Intermediate Hamiltonians for a hollow Gaussian well in two dimensions

In the continuum in two dimensions, H = −∇² + V(r) (ħ = 1, mass ½), with V(r) = −6r²e^(−r²). Bound the lowest level E with m = 0 and with |m| = 1, by splitting off a solvable Coulomb Hamiltonian H₀ and projecting the rest on N functions. Errors, in brackets, are relative to the binding energy.

Bounds are rounded outwards (lower ones down, upper ones up), and the Sturmians' κ and Z in the safe direction. Errors come from the printed numbers.

Write H = H₀ + W with W > 0. By Cauchy–Schwarz, W ≥ Σ|i⟩(B⁻¹)ᵢⱼ⟨j| for any N functions, where Bᵢⱼ = ⟨i|1/W|j⟩. Bazley takes H₀'s lowest eigenstates, so the levels are bounded below by those of an N×N matrix, but capped at the first level of H₀ that is left out. Ritz's upper bound uses ⟨i|W|j⟩ in place of B⁻¹. Integrals and eigenvalues are enclosed in interval arithmetic, and errors are measured from the middle of a validated node count's interval. The tables give that matrix's lowest eigenvalue, the cap, and the resulting bounds.

For m = 0, −0.86813 < E < −0.86812. The base potential −2.7/r leaves W = 2.7/r − 6r²e^(−r²). H₀'s levels begin −7.29, −0.81 and −0.2916, and its first two reduced radial functions are √r e^(−27r/10) and (1 − 9r/5)√r e^(−9r/10). In the first, ⟨1/W⟩ ≈ 0.2938312, whose inverse 3.40331 replaces ⟨W⟩ ≈ 13.8485. For N = 2, with normalized functions, B ≈ [[0.2938312, −0.2583656], [−0.2583656, 1.563806]] and B⁻¹ ≈ [[3.98176, 0.657850], [0.657850, 0.748153]].
N | matrix's lowest | cap | lower | Ritz
1 | −3.887 | −0.81 | −3.89 (348%) | 6.56 (856%)
2 | −3.436 | −0.2916 | −3.44 (296%) | −0.381 (56%)
3 | −3.364 | −729/4900 | −3.37 (288%) | −0.403 (54%)
4 | −3.339 | −0.09 | −3.34 (285%) | −0.411 (53%)
6 | −3.3204 | −729/16900 | −3.33 (284%) | −0.417 (52%)

The deeper base −5.1/r, tuned for N = 6, has the levels −26.01, −2.89 and −1.0404. In its lowest state, ⟨1/W⟩ ≈ 0.0405858, whose inverse 24.6392 replaces ⟨W⟩ ≈ 51.7295. For N = 2, with normalized functions, B ≈ [[0.04058580, −0.01849329], [−0.01849329, 0.4017486]] and B⁻¹ ≈ [[25.16704, 1.158489], [1.158489, 2.542446]].
N | matrix's lowest | cap | lower | Ritz
1 | −1.3708 | −2.89 | −2.89 (233%) | 25.8 (3070%)
2 | −1.7799 | −1.0404 | −1.780 (105%) | −0.756 (13%)
3 | −1.7752 | −2601/4900 | −1.776 (105%) | −0.765 (12%)
4 | −1.7727 | −289/900 | −1.773 (104%) | −0.765 (12%)
6 | −1.7707 | −0.153905 | −1.771 (104%) | −0.765 (12%)
The cap sets the lower bound on E at N = 1.

Bound Coulomb states are not complete, but the Sturmians Sₙ, which are √r e^(−κr) times Laguerre polynomials orthonormal in the weight 1/r, are. With a base −Z/r, they make H₀ + κ² diagonal, with entries 2κ(n + 0.5) − Z for n = 0, 1, …. Projecting W on Sₙ/r then proves E ≥ −κ² if that diagonal plus B⁻¹ is positive, and no omitted entry is negative. Any Z ≥ 2.5 keeps W positive, and Z is taken about as large as the omitted entries allow. The Ritz column uses its own κ, at which −κ² is its result. For N = 1, κ = 1.048 and Z = 3.13 give the entries −2.082 and 0.014, and B⁻¹ ≈ 2.08376 lifts the first to 0.0018. For N = 2, κ = 0.965 and Z = 4.8 give the entries −3.835, −1.905 and 0.025. Then B ≈ [[0.2534576, −0.04276123], [−0.04276123, 0.2710373]], and the sum [[0.218322, 0.639488], [0.639488, 1.88542]] has determinant 0.0027.
N | κ | Z | lower | Sturmian Ritz | time
1 | 1.048 | 3.13 | −1.099 (27%) | −0.588 (32%) | 90 ms
2 | 0.965 | 4.8 | −0.932 (7.4%) | −0.724 (17%) | 0.2 s
3 | 0.948 | 6.6 | −0.899 (3.6%) | −0.831 (4.3%) | 0.4 s
4 | 0.9392 | 8.4 | −0.883 (1.7%) | −0.835 (3.8%) | 0.5 s
6 | 0.9333 | 12.1 | −0.8711 (0.34%) | −0.854 (1.6%) | 0.8 s
From below, one Sturmian beats the best result with six bound states.

For |m| = 1, −0.01327 < E < −0.01326. With the base −2.7/r, H₀'s levels begin −0.81, −0.2916 and −729/4900, and its first two reduced radial functions are r^(3/2) e^(−9r/10) and (1 − 9r/25)r^(3/2) e^(−27r/50). In the first, ⟨1/W⟩ ≈ 1.714913, whose inverse 0.583120 replaces ⟨W⟩ ≈ 0.870293. For N = 2, with normalized functions, B ≈ [[1.714913, 0.04812943], [0.04812943, 2.610243]] and B⁻¹ ≈ [[0.583422, −0.0107575], [−0.0107575, 0.383304]].
N | matrix's lowest | cap | lower | Ritz
1 | −0.2269 | −0.2916 | −0.292 (2100%) | 0.0603 (555%)
2 | −0.2269 | −729/4900 | −0.227 (1610%) | 0.0151 (214%)
3 | −0.2268 | −0.09 | −0.227 (1610%) | 0.0082 (162%)
4 | −0.2268 | −729/12100 | −0.227 (1610%) | 0.0055 (141%)
6 | −0.2267 | −0.0324 | −0.227 (1610%) | 0.0023 (117%)
The cap sets the lower bound on E at N = 1.

The deeper base −5.2/r, tuned for N = 6, has the levels −676/225, −1.0816 and −676/1225. In its lowest state, ⟨1/W⟩ ≈ 0.3316995, whose inverse 3.014777 replaces ⟨W⟩ ≈ 4.50802. For N = 2, with normalized functions, B ≈ [[0.3316995, −0.07371987], [−0.07371987, 0.6778103]] and B⁻¹ ≈ [[3.08946, 0.336015], [0.336015, 1.51188]].
N | matrix's lowest | cap | lower | Ritz
1 | 0.01033 | −1.0816 | −1.09 (8120%) | 1.51 (11500%)
2 | −0.1201 | −676/1225 | −0.552 (4060%) | 0.0819 (717%)
3 | −0.1203 | −676/2025 | −0.334 (2420%) | 0.0550 (515%)
4 | −0.1204 | −676/3025 | −0.224 (1590%) | 0.0250 (288%)
6 | −0.1205 | −676/5625 | −0.121 (812%) | 0.0088 (166%)
The cap sets the lower bound on E at N = 1, 2, 3 and 4.

With Sturmians, the entries are 2κ(n + 1.5) − Z. For N = 1, κ = 0.54 and Z = 2.7 give the entries −1.08 and 0, and B⁻¹ ≈ 1.15760 lifts the first to 0.078. For N = 2, κ = 0.421 and Z = 2.91 give the entries −1.647, −0.805 and 0.037. Then B ≈ [[0.5400619, 0.2112836], [0.2112836, 0.5761103]], and the sum [[0.514810, −0.792825], [−0.792825, 1.22154]] has determinant 0.00029.
N | κ | Z | lower | Sturmian Ritz | time
1 | 0.54 | 2.7 | −0.292 (2100%) | none found | 80 ms
2 | 0.421 | 2.91 | −0.178 (1240%) | none found | 0.2 s
3 | 0.356 | 3.18 | −0.127 (857%) | none found | 0.4 s
4 | 0.315 | 3.44 | −0.0993 (649%) | none found | 0.5 s
6 | 0.268 | 3.9 | −0.0719 (442%) | none found | 0.8 s
From below, four Sturmians beat the best result with six bound states.